Three proposed lower bounds for Po⁵¹⁺

In atomic units and in the continuum, 33 electrons around a fixed charge 84 have H = Σ (pᵢ²/2 − 84/rᵢ) + Σ 1/rᵢⱼ, with 528 pairs. E is the lowest energy.
Test these claims.
(a) The repulsion is at least the Hartree energy, and so at least its tangent at a cloud with potential 33(1/r − 16/(e^(16r) − 1)), whose self-energy is below 33²·16/7. The screened levels sum to at least −16910, so E ≥ −16910 − 33²·16/7.
(b) The shells hold 2, 8, 18, 5. Drop the repulsion within each shell, and let the lower shells screen the nucleus: E ≥ −2·84²/2 − 8·82²/8 − 18·74²/18 − 5·56²/32.
(c) Bazley's projection gives a pair a repulsion of at least 192/5, from ⟨r₁₂⟩ = 5/192. With 528 pairs added to the bare shells, E ≥ −3528·(2 + 8/4 + 18/9 + 5/16) + 528·192/5.

Final and intermediate bounds are rounded outwards (lower ones down, upper ones up) unless marked otherwise, with their coefficients rounded in the safe direction. The gap comes from the printed bounds.

1. A trial state. For this bound, take the filling 1s² 2p⁶ 2s² 3d¹⁰ 3s² 3p⁶ 4f⁵, which needn't be the atom's own. Average over determinants and drop exchange. By Newton's theorem each pair repels by at most ⟨1/r⟩ of its later member, so each subshell sees a point charge Z* and can be hydrogenic. Within a nodeless one there is a further factor 1 − C(4n, 2n)/16ⁿ, at most 5/8 for 1s, 0.73 for 2p, 0.78 for 3d and 0.81 for 4f. Some combination of hydrogenic 2p and 3p is orthogonal to the 2p already chosen, and serves as 3p with energy at most −Z*²/18; likewise for 2s and 3s.
1s²: Z* = 84 − 5/16 = 83.6875, energy −2·83.6875²/2 ≤ −7003
2p⁶: Z* = 84 − 2 − 2.5·0.73 = 80.175, energy −6·80.175²/8 ≤ −4821
2s²: Z* = 84 − 8 − 0.5 = 75.5, energy −2·75.5²/8 ≤ −1425
3d¹⁰: Z* = 84 − 10 − 4.5·0.78 = 70.49, energy −10·70.49²/18 ≤ −2760
3s²: Z* = 84 − 20 − 0.5 = 63.5, energy −2·63.5²/18 ≤ −448
3p⁶: Z* = 84 − 22 − 2.5 = 59.5, energy −6·59.5²/18 ≤ −1180
4f⁵: Z* = 84 − 28 − 2·0.81 = 54.38, energy −5·54.38²/32 ≤ −462
The sum gives E ≤ −18099.

2. A bound that holds. The bare shells give −3528·(2 + 8/4 + 18/9 + 5/16) ≥ −22271. Let v = δ/(e^(δr) − 1). Lowering the centrifugal 1/r² to v² + δv makes −84v solvable (Eckart), with levels −(84/n − nδ/2)²/2 for all ℓ < n. Once n²δ ≥ 168 a level counts as 0, which is higher. Their filled sum is at least
S = −(84 − δ/2)² − 4(42 − δ)² − 9(28 − 3δ/2)² = −21168 + 1176δ − 49δ²/2, if δ ≥ 21/2, which unbinds n = 4 and leaves 5 of the 33 at zero energy.
A cloud with potential Q(1/r − v) turns p²/2 − 84/r into Q/84 of the screened operator plus 1 − Q/84 of the bare one, and each is filled separately. The kernel (1 − e^(−μr))/r < 1/r is positive definite, and completing its square about a potential u(r)/r with u(0) = 0 gives Σ 1/rᵢⱼ ≥ Σ u(rᵢ)/rᵢ − ½∫(u′² + u″²/μ²)dr − 33μ/2. For u = Q(1 − rv) the integral term is Q²(δ + δ³/(5μ²))(15 − π²)/36, and (15 − π²)/36 < 1/7. The rows show the best Q from a scan of integers, and one other.
Q = 33, μ = 1.6δ: E ≥ (11/28)S − (17/28)·22271 − (1089/7 + 1089/(35·1.6²) + 33·1.6/2)δ ≥ −21838 + 267.8δ − 9.625δ², at least −19976 for δ = 14.
Q = 36, μ = 1.6δ: E ≥ (3/7)S − (4/7)·22271 − (1296/7 + 1296/(35·1.6²) + 33·1.6/2)δ ≥ −21799 + 277.9δ − 10.5δ², at least −19961 for δ = 13.

3. The claims.
(a) comes to about −19399, which the bounds here don't decide. The argument fails. The Hartree energy counts 33²/2 pairs where there are 528, and knows nothing of exchange or correlation. Step 2 pays for that through μ.
(b) comes to −19746, which the bounds here don't decide. The argument fails. A point charge at the nucleus can repel more than the electron that it stands for: 1/r₁₂ ≥ 1/r₂ fails whenever electron 1 is on the far side.
(c) comes to −1996 (rounded down), and is false: the trial state lies at least 16103 below it. The projection only counts pairs with both electrons in 1s, and at most one of the 528 is there.

Result: −19961 ≤ E ≤ −18099. The gap is 10.3% of the trial state's total binding, 18099.